Testing the textbook uncertainty estimate for a sextic potential in three dimensions

(a) A particle in three dimensions has H = −∇² + V with V = 2r⁶ − 2r⁴ − r²/4 (ħ²/2m = 1). E₀ is its lowest energy with angular momentum ℓ = 1. The kinetic energy here is at least 4⟨1/r⟩². Let C be the minimum over s > 0 of F = 4/s² + V(s). Prove or refute the claim E₀ ≥ C.
(b) As in (a), with V = 2r⁶ − 2r⁴ − 2r².
(c) As in (a), with V = 2r⁶ − 2r⁴ − 9r².

Bounds, including those on C, are rounded outwards (lower ones down, upper ones up). Gaps and percentages come from the rounded numbers as printed.

(a) Writing ψ = rYf(r), with Y a spherical harmonic, makes f a radial function in 5 dimensions, with ∇²f = f″ + 4f′/r and weight r⁴.

Jensen's inequality would settle it if V were convex in 1/r, but −r²/4 and −2r⁴ are concave in it. Here F = 2s⁶ − 2s⁴ − s²/4 + 4/s², and
  s²(F − 43/12) = 2s⁸ − 2s⁶ − s⁴/4 − 43s²/12 + 4 = 2(s⁴ − s²/2 − 3/4)² + (9/4)(s² − 61/54)² + 5/1296 ≥ 0
while F(11/10) = 1771561/500000 − 14641/5000 − 121/400 + 400/121 < 3.62. So C is at most that, and at least 43/12 > 3.58.

For real W(r), integrating ‖f′ + Wf‖² by parts gives H = A†A + U, with A = d/dr + W and U = V + div W − W², where div W = W′ + 4W/r (it is enough to treat f that vanish near r = 0). As A†A ≥ 0, E₀ ≥ inf U, and a number lies under U if the difference can be written with no negative term. With W = ar, U = 2r⁶ − 2r⁴ − (a² + 1/4)r² + 5a, and inf U is largest near a = 2.01. For W = 2r,
  div W = 10 and W² = 4r²
  U = 2r⁶ − 2r⁴ − 17r²/4 + 10
  U − 21/4 = 2r⁶ − 2r⁴ − 17r²/4 + 19/4 = (r² − 5/4)²(2r² + 3) + r²/8 + 1/16 ≥ 0
so E₀ ≥ 21/4 = 5.25. That exceeds C, so the claim is true here.

Upper bound. The mean energy of any trial state is at least E₀. The state f = e^(−ar²/2) has ⟨rⁿ⁺²⟩/⟨rⁿ⟩ = (n + 5)/(2a), and kinetic energy 5a/2. So ⟨H⟩ = 5a/2 + 315/(4a³) − 35/(2a²) − 5/(8a), which has a minimum near a = 2.72, and a = 3 gives E₀ ≤ 15/2 + 35/12 − 35/18 − 5/24 = 595/72 < 8.27.

A more flexible state does better. Take f = (1 + 8r²/3)φ with φ = e^(−2r²), so that f′/φ = 4r/3 − 32r³/3. Averaging over the normalized φ², ⟨rⁿ⁺²⟩/⟨rⁿ⟩ = (n + 5)/8, so ⟨r²⟩ = 5/8, ⟨r⁴⟩ = 35/64, ⟨r⁶⟩ = 315/512, ⟨r⁸⟩ = 3465/4096 and ⟨r¹⁰⟩ = 45045/32768. Then
  norm = ⟨64r⁴/9 + 16r²/3 + 1⟩ = 35/9 + 10/3 + 1 = 74/9
  kinetic = ⟨1024r⁶/9 − 256r⁴/9 + 16r²/9⟩ = 70 − 140/9 + 10/9 = 500/9
  potential = ⟨128r¹⁰/9 − 32r⁸/9 − 94r⁶/9 − 10r⁴/3 − r²/4⟩ = 5005/256 − 385/128 − 1645/256 − 175/96 − 5/32 = 3125/384
and E₀ ≤ (500/9 + 3125/384)/(74/9) = 73375/9472 < 7.75.

So 5.25 ≤ E₀ ≤ 7.75, a gap of 31% of the height above the bottom of the well (8.10). Numerically (uncertified) E₀ ≈ 7.630. On the same scale the lower bound misses it by 29%, and the upper bounds 8.27 and 7.75 by 7.9% and 1.5%. C ≈ 3.587 lies below the numerical E₀ by 50% of that scale.

(b) Jensen's inequality would settle it if V were convex in 1/r, but −2r² and −2r⁴ are concave in it. Here F = 2s⁶ − 2s⁴ − 2s² + 4/s², and
  s²(F − 59/40) = 2s⁸ − 2s⁶ − 2s⁴ − 59s²/40 + 4 = (s² − 5/4)²(2s⁴ + 3s² + 151/200) + (81/50)(s² − 95/72)² ≥ 0
while F(7/6) = 117649/23328 − 2401/648 − 49/18 + 144/49 < 1.56. So C is at most that, and at least 59/40 > 1.47.

With W = ar, U = 2r⁶ − 2r⁴ − (a² + 2)r² + 5a, and inf U is largest near a = 1.86. For W = 2r,
  div W = 10 and W² = 4r²
  U = 2r⁶ − 2r⁴ − 6r² + 10
  U − 3 = 2r⁶ − 2r⁴ − 6r² + 7 = 2r²(r² − 3/2)² + 4(r² − 21/16)² + 7/64 ≥ 0
so E₀ ≥ 3. That exceeds C, so the claim is true here.

Upper bound. The state f = e^(−ar²/2) has ⟨rⁿ⁺²⟩/⟨rⁿ⟩ = (n + 5)/(2a), and kinetic energy 5a/2. So ⟨H⟩ = 5a/2 + 315/(4a³) − 35/(2a²) − 5/a, which has a minimum near a = 2.59, and a = 5/2 gives E₀ ≤ 25/4 + 126/25 − 14/5 − 2 = 649/100 = 6.49.

A more flexible state does better. Take f = (1 + 2r²)φ with φ = e^(−7r²/4), so that f′/φ = r/2 − 7r³. Averaging over the normalized φ², ⟨rⁿ⁺²⟩/⟨rⁿ⟩ = (n + 5)/7, so ⟨r²⟩ = 5/7, ⟨r⁴⟩ = 5/7, ⟨r⁶⟩ = 45/49 and ⟨r¹⁰⟩ = 6435/2401. Then
  norm = ⟨4r⁴ + 4r² + 1⟩ = 20/7 + 20/7 + 1 = 47/7
  kinetic = ⟨49r⁶ − 7r⁴ + r²/4⟩ = 45 − 5 + 5/28 = 1125/28
  potential = ⟨8r¹⁰ − 14r⁶ − 10r⁴ − 2r²⟩ = 51480/2401 − 90/7 − 50/7 − 10/7 = 30/2401
and E₀ ≤ (1125/28 + 30/2401)/(47/7) < 5.99.

So 3.00 ≤ E₀ ≤ 5.99, a gap of 38% of the height above the bottom of the well (7.80). Numerically (uncertified) E₀ ≈ 5.802. On the same scale the lower bound misses it by 36%, and the upper bounds 6.49 and 5.99 by 8.8% and 2.4%. C ≈ 1.480 lies below the numerical E₀ by 55% of that scale.

(c) Jensen's inequality would settle it if V were convex in 1/r, but −9r² and −2r⁴ are concave in it. Here F = 2s⁶ − 2s⁴ − 9s² + 4/s², and
  s²(F + 179/20) = 2s⁸ − 2s⁶ − 9s⁴ + 179s²/20 + 4 = s²(s² − 17/10)²(2s² + 24/5) + (77/50)(s² − 8/5)² + 3s²/500 + 36/625 ≥ 0
while F(4/3) = 8192/729 − 512/81 − 16 + 9/4 = −25759/2916 < −8.83. So C is at most that, and at least −179/20 = −8.95.

With W = ar³, U = (2 − a²)r⁶ − 2r⁴ + (7a − 9)r², and inf U is largest near a = 1.05. For W = r³,
  div W = 7r² and W² = r⁶
  U = r⁶ − 2r⁴ − 2r²
  U + 9/2 = r⁶ − 2r⁴ − 2r² + 9/2 = r²(r² − 2)² + 2(r² − 3/2)² ≥ 0
so E₀ ≥ −9/2 = −4.5. That exceeds C, so the claim is true here.

Upper bound. Take f = φ = r³ e^(−2r²), so that f′/φ = 3/r − 4r. Averaging over the normalized φ², ⟨rⁿ⁺²⟩/⟨rⁿ⟩ = (n + 11)/8, so ⟨1/r²⟩ = 8/9, ⟨r²⟩ = 11/8, ⟨r⁴⟩ = 143/64 and ⟨r⁶⟩ = 2145/512. Then
  kinetic = ⟨16r² − 24 + 9/r²⟩ = 22 − 24 + 8 = 6
  potential = ⟨2r⁶ − 2r⁴ − 9r²⟩ = 2145/256 − 143/32 − 99/8 = −2167/256
and E₀ ≤ 6 − 2167/256 = −631/256 < −2.46.

So −4.50 ≤ E₀ ≤ −2.46, a gap of 24% of the height above the bottom of the well (8.37). Numerically (uncertified) E₀ ≈ −2.960. On the same scale the lower bound misses it by 18%, and the upper by 6.0%. C ≈ −8.902 lies below the numerical E₀ by 71% of that scale.